Beyond T2 with three-electron density matrices: H₂CNCHO with its H1–C1–N–C2 dihedral at 90°, (6e, 6o)

The model geometry is C1, with these bond lengths in Å: C1–N 1.25; C2–N 1.34; C2–O 1.20; C1–H1 1.08; C1–H2 1.09; C2–H3 1.11. Angles: C2–N–C1 139°, O–C2–N 127°, H1–C1–N 119°, H2–C1–N 124°, H3–C2–N 110°. Dihedrals: O–C2–N–C1 −89°, C2–N–C1–H1 180°, H2–C1–N–C2 −1°, H3–C2–N–C1 101°. From there the two halves turn rigidly about C1–N, until the dihedral H1–C1–N–C2 is 90°. H is the Coulomb Hamiltonian of 6 electrons in the 6 natural orbitals of a singlet CASSCF/cc-pVDZ solution, with 12 inner orbitals kept full. This finite model is defined by its integrals in double precision, and its lower bounds say nothing about the continuum.

Orbitals (main atomic weights):
1: σ(C1–N); N 2p 38%, C1 2p 23%, C1 2s 19%
2: σ(C1–H2); C1 2p 46%, H2 1s 40%
3: π(C1–N); N 2p 53%, C1 2p 36%
4: π*(C1–N); C1 2p 60%, N 2p 33%
5: σ*(C1–H2); H2 1s 41%, C1 2s 31%
6: σ*(C1–N); C1 2p 43%, N 2p 18%, N 2s 17%

The determinant Φ with occupations |222000⟩ lies at −206.6986 hartree. E is H's lowest singlet eigenvalue, in millihartree (mEh) from there, and −E will be called the correlation energy. How much of the gap that the two-electron conditions leave do the four three-electron conditions close, and which of them matter?

Energy bounds are rounded outwards (lower ones down, upper ones up). The gaps and percentages that follow come from the printed numbers.

⟨H⟩ is linear in the one- and two-electron density matrices (the moments), so its minimum under conditions that every state obeys is a lower bound, here certified in interval arithmetic. The minimizing moments are called the optimum. With annihilators a, occupations n = a†a and their total N, ⟨B†B⟩ ≥ 0 for any linear combination B of monomials aa (D), a†a† (Q) or a†a (G). For aaa (T1) or a†aa (T2), the three-electron terms cancel in ⟨B†B + BB†⟩ ≥ 0. The moments are spin-invariant, and obey the sum rules ⟨X(N − 6)⟩ = ⟨XS_z⟩ = 0 for X = 1 or a†a.

Full CI (175 singlet functions) gives a state Ψ with the leading weights |222000⟩ 0.947, |220200⟩ 0.031, |202020⟩ 0.0043, |121101⟩ 0.0041, |121110⟩ 0.0029, |211101⟩ 0.0021. Ψ proves E ≤ −79.3355 and is numerically exact, so a lower bound's gap to that is its own slack. With two-electron moments alone:
conditions | E ≥ | gap | gap over −E | seconds
DQG | −84.36 | 5.0245 | 6.3% | 0.3
DQG+T1 | −80.276 | 0.9405 | 1.2% | 0.5
DQG+T1+T2 | −79.4488 | 0.1133 | 0.14% | 2.5

T1 and T2 each ask only that a sum of two squares be positive. With three-electron moments as further unknowns, each square can be held positive alone: ⟨B†B⟩ ≥ 0 for B of type aaa (D3) and a†a†a† (Q3), which add up to T1, and a†aa (E3) and a†a†a (F3), which add up to T2. The sum rules, now also with X = a†a†aa, tie the 20 electron triples to the 15 pairs. The unknowns grow from 372 to 3,067, and the new conditions are matrices of these sizes.
operators | size
D3, Q3, spin 1/2 | 70
D3, Q3, spin 3/2 | 20
E3, F3, spin 1/2 | 216
E3, F3, spin 3/2 | 90

Each line below adds some of them to DQG+T1+T2. An eigenvalue is the least value of a condition's mean square over B with coefficients of norm 1, and the last column has those below −10⁻⁵ of the conditions left out, at the optimum found. That optimum is uncertified. Its three-electron moments do not enter ⟨H⟩ and need not be unique, so one violated inequality can sometimes be mended at no cost, even where the whole condition cannot.
added | E ≥ | gap over −E | share of the DQG+T1+T2 gap closed | seconds | eigenvalues
D3 and Q3 | −79.4488 | 0.14% | 0% | 37 | E3 −0.00098, F3 −0.0010
E3 | −79.3447 | 0.012% | 92% | 32 | Q3 −0.00011, F3 −0.00016
F3 | −79.3454 | 0.012% | 91% | 31 | D3 −0.00012, E3 −0.00017
E3 and F3 | −79.3372 | 0.0021% | 98% | 38 | –
all four | −79.3372 | 0.0021% | 98% | 40 | –

With D3 and Q3, the optimum violates F3, for example on orbitals 1 [σ(C1–N)], 2 [σ(C1–H2)] and 3 [π(C1–N)]. Take B₁ = a†₁↑a†₃↑a₃↓ and B₂ = a†₂↑a†₃↑a₃↓.
rounded mean of | Ψ | optimum
B₁†B₁ = (1−n₁↑)(1−n₃↑)n₃↓ = n₃↓ − n₁↑n₃↓ − n₃↑n₃↓ + n₁↑n₃↑n₃↓ | 0.000774 | 0.000837
B₂†B₂ = (1−n₂↑)(1−n₃↑)n₃↓ | 0.000414 | 0.000395
B₁†B₂ = −(1−n₃↑)n₃↓a†₂↑a₁↑ | 0.000502 | 0.000594
In the last column the cross term's size exceeds the Cauchy–Schwarz limit √(0.000837×0.000395) = 0.000575. For B = 2B₁ − 3B₂, ⟨B†B⟩ = 4×0.000837 + 9×0.000395 − 12×0.000594 = −0.000225, against 0.000798 in Ψ. T2 lets this pass, because the optimum's ⟨BB†⟩ is about 0.052, which makes up for it. Imposing this 2×2 block alone gains next to nothing.

The optima can be compared with Ψ. In this selection, n with no arrow counts both spins, and S is an orbital's spin.
rounded mean of | Ψ | all four | DQG+T1+T2 | DQG
n₁ | 1.985 | 1.985 | 1.985 | 1.983
n₂ | 1.981 | 1.981 | 1.981 | 1.979
n₃ | 1.927 | 1.927 | 1.927 | 1.921
n₄ | 0.073 | 0.073 | 0.073 | 0.080
n₅ | 0.019 | 0.019 | 0.019 | 0.021
n₆ | 0.015 | 0.015 | 0.015 | 0.017
a†₄↑a†₄↓a₃↓a₃↑ | −0.173 | −0.173 | −0.173 | −0.180
a†₅↑a†₅↓a₂↓a₂↑ | −0.067 | −0.067 | −0.067 | −0.074
a†₆↑a†₆↓a₁↓a₁↑ | −0.032 | −0.032 | −0.032 | −0.037
S₃·S₄ | −0.005 | −0.005 | −0.005 | −0.004

So −79.3372 ≤ E ≤ −79.3355. The three-electron conditions divide the gap by about 0.1133/0.0017 = 67, for 16 times the run time.